Bottom of the lowest band, from local energies, in a body-centred cubic lattice with space group I4₁32

A particle in the infinite continuum has H = −∇² + V, where

V = −5 C₁ − 4 C₂
C₁ = cos(2x + 2y) + cos(2x − 2y) + cyclic
C₂ = sin 3x cos y − cos 3x sin z + cyclic

Lengths are in units of a/2π and energies of (2πħ/a)²/2m, for a cube of side a. Reciprocal vectors G = (h, j, l) have integer entries with h + j + l even, and |G|² = h² + j² + l². Bound the least energy E₀, which is measured from V's mean. “+ cyclic” adds the two images, under x → y → z → x, of all the terms before it in its sum.

Bounds are rounded outwards (lower ones down, upper ones up). Percentages come from the printed numbers.

Term by term V ≥ −(5×6 + 4×6) = −54, and subdividing the cell proves V ≥ v = −31.3. To improve on E₀ ≥ −31.3, write H = (∇ + ∇S)†·(∇ + ∇S) + ε, with S real and periodic. Here ε = V + ∇²S − |∇S|² is the local energy of exp(−S). The first term is nonnegative and annihilates exp(−S), so min ε ≤ E₀ ≤ max ε (Barta).

Build S from C₁ and C₂. Each symmetrized wave C below has −∇²C = tC, so its coefficient in ∇Cᵢ·∇Cⱼ is that in CᵢCⱼ times (tᵢ + tⱼ − t)/2.

wave | t | size at most
C₁ | 8 | 6
C₂ | 10 | 6
C₃ = sin(x + y) + sin(x − y) + cyclic | 2 | 6
C₄ = sin 3x sin 2y cos z − cos 3x sin y sin 2z + cyclic | 14 | 6
C₅ = cos 3x cos 2y sin z + sin 3x cos y cos 2z + cyclic | 14 | 6
C₆ = cos 4x + cos 4y + cos 4z | 16 | 3
C₇ = cos 4x cos 2y − cos 4x cos 2z + cyclic | 20 | 6
C₈ = cos 3x sin 3y sin 2z + cyclic | 22 | 3
C₉ = cos 4x cos 2y cos 2z + cyclic | 24 | 3
C₁₀ = sin 5x cos y + cos 5x sin z + cyclic | 26 | 6
C₁₁ = sin 4x cos 3y sin z + sin 4x cos y sin 3z + cyclic | 26 | 6
C₁₂ = cos 5x cos 2y sin z − sin 5x cos y cos 2z + cyclic | 30 | 6
C₁₃ = cos(4x + 4y) + cos(4x − 4y) + cyclic | 32 | 6
C₁₄ = sin 5x cos 3y − cos 5x sin 3z + cyclic | 34 | 6
C₁₅ = sin 6x cos y sin z + cyclic | 38 | 3
C₁₆ = cos 6x cos 2y + cos 6x cos 2z + cyclic | 40 | 6

C₁² = 3 + 2 C₁ + 2 C₆ + 4 C₉ + (1/2) C₁₃, so |∇C₁|² = 24 + 8 C₁ − 16 C₉ − 4 C₁₃
C₁C₂ = (1/2) C₃ − (1/2) C₂ + C₅ + (1/2) C₁₀ − C₁₂ + (1/2) C₁₄, so ∇C₁·∇C₂ = 4 C₃ − 2 C₂ + 2 C₅ − 2 C₁₀ + 6 C₁₂ − 4 C₁₄
C₂² = 3/2 − (1/4) C₁ + C₄ + (1/2) C₇ − C₈ + C₁₁ + (1/4) C₁₃ − C₁₅ − (1/4) C₁₆, so |∇C₂|² = 15 − (3/2) C₁ + 3 C₄ + C₈ − 3 C₁₁ − (3/2) C₁₃ + 9 C₁₅ + (5/2) C₁₆

For S = s₁C₁ + s₂C₂, ε has mean −24 s₁² − 15 s₂², and its terms include C₁ times −5 − 8 s₁ − 8 s₁² + 1.5 s₂² and C₂ times −4 − 10 s₂ + 4 s₁s₂.

The coefficients −0.625 and −0.4 would make ∇²S cancel V. Tuned for a term-by-term estimate, S = −0.31 C₂ gives
ε = −1.4415 − 4.85585 C₁ − 0.9 C₂ − 0.2883 C₄ − 0.0961 C₈ + 0.2883 C₁₁ + 0.14415 C₁₃ − 0.8649 C₁₅ − 0.24025 C₁₆.
The waves add up to at most 43.19 in size, so E₀ ≥ −44.7, which is no better than v.

Tuned for the true minimum, S = −0.31 C₁ − 0.19 C₂ gives
ε = −2.8479 − 3.23465 C₁ − 1.8644 C₂ − 0.4712 C₃ − 0.1083 C₄ − 0.2356 C₅ − 0.0361 C₈ + 1.5376 C₉ + 0.2356 C₁₀ + 0.1083 C₁₁ − 0.7068 C₁₂ + 0.43855 C₁₃ + 0.4712 C₁₄ − 0.3249 C₁₅ − 0.09025 C₁₆.
Subdivision proves −17.0 ≤ ε ≤ 11 everywhere.

Since min ε is concave in S, it can be maximized numerically, and then proved by subdivision. The listed waves join S in order of their terms' sizes in the last ε above. The shortfall is measured from the upper end of −13.462 ≤ E₀ ≤ −13.461, which Ritz's method and a Schur complement give in 578 fully symmetric functions (the ground state is positive, so it has that symmetry).

waves in S | rounded coefficients of C₁, C₂ | E₀ ≥ | relative shortfall | time
C₁ and C₂ | −0.31, −0.19 | −17.0 | 26% | 0.8 s
+ C₉, C₁₂ | −0.43, −0.25 | −15.4 | 14% | 0.6 s
+ C₃, C₁₃, C₁₄ | −0.46, −0.19 | −14.37 | 6.8% | 0.8 s
+ C₄, C₅, C₁₀, C₁₁, C₁₅ | −0.47, −0.17 | −14.23 | 5.7% | 1.0 s

Second-order perturbation theory gives −5²×3/8 − 4²×(3/2)/10 ≈ −11.775, which is provably too high, by about 13% of |E₀|.

Scale V by λ, and compare the first row's bound and relative shortfall with those of the Schur complement on the 5 functions of least t, which lowers λV among the rest to a floor proved afresh for each λ. Barta's bounds use the unrounded coefficients.

λ | E₀ at most | floor of λV | rounded coefficients in S | Barta | Schur
0.25 | −0.912 | −7.81 | −0.14, −0.065 | −2.095 (130%) | −0.943 (3.4%)
1 | −13.461 | −31.3 | −0.31, −0.19 | −17.0 (26%) | −21.2 (57%)
4 | −87.4 | −125 | −0.64, −0.47 | −92.8 (6.2%) | −127.8 (46%)
16 | −422.7 | −500 | −1.4, −1.1 | −431.1 (2.0%) | −563 (33%)

Barta's bound is the higher only at λ = 1, 4 and 16.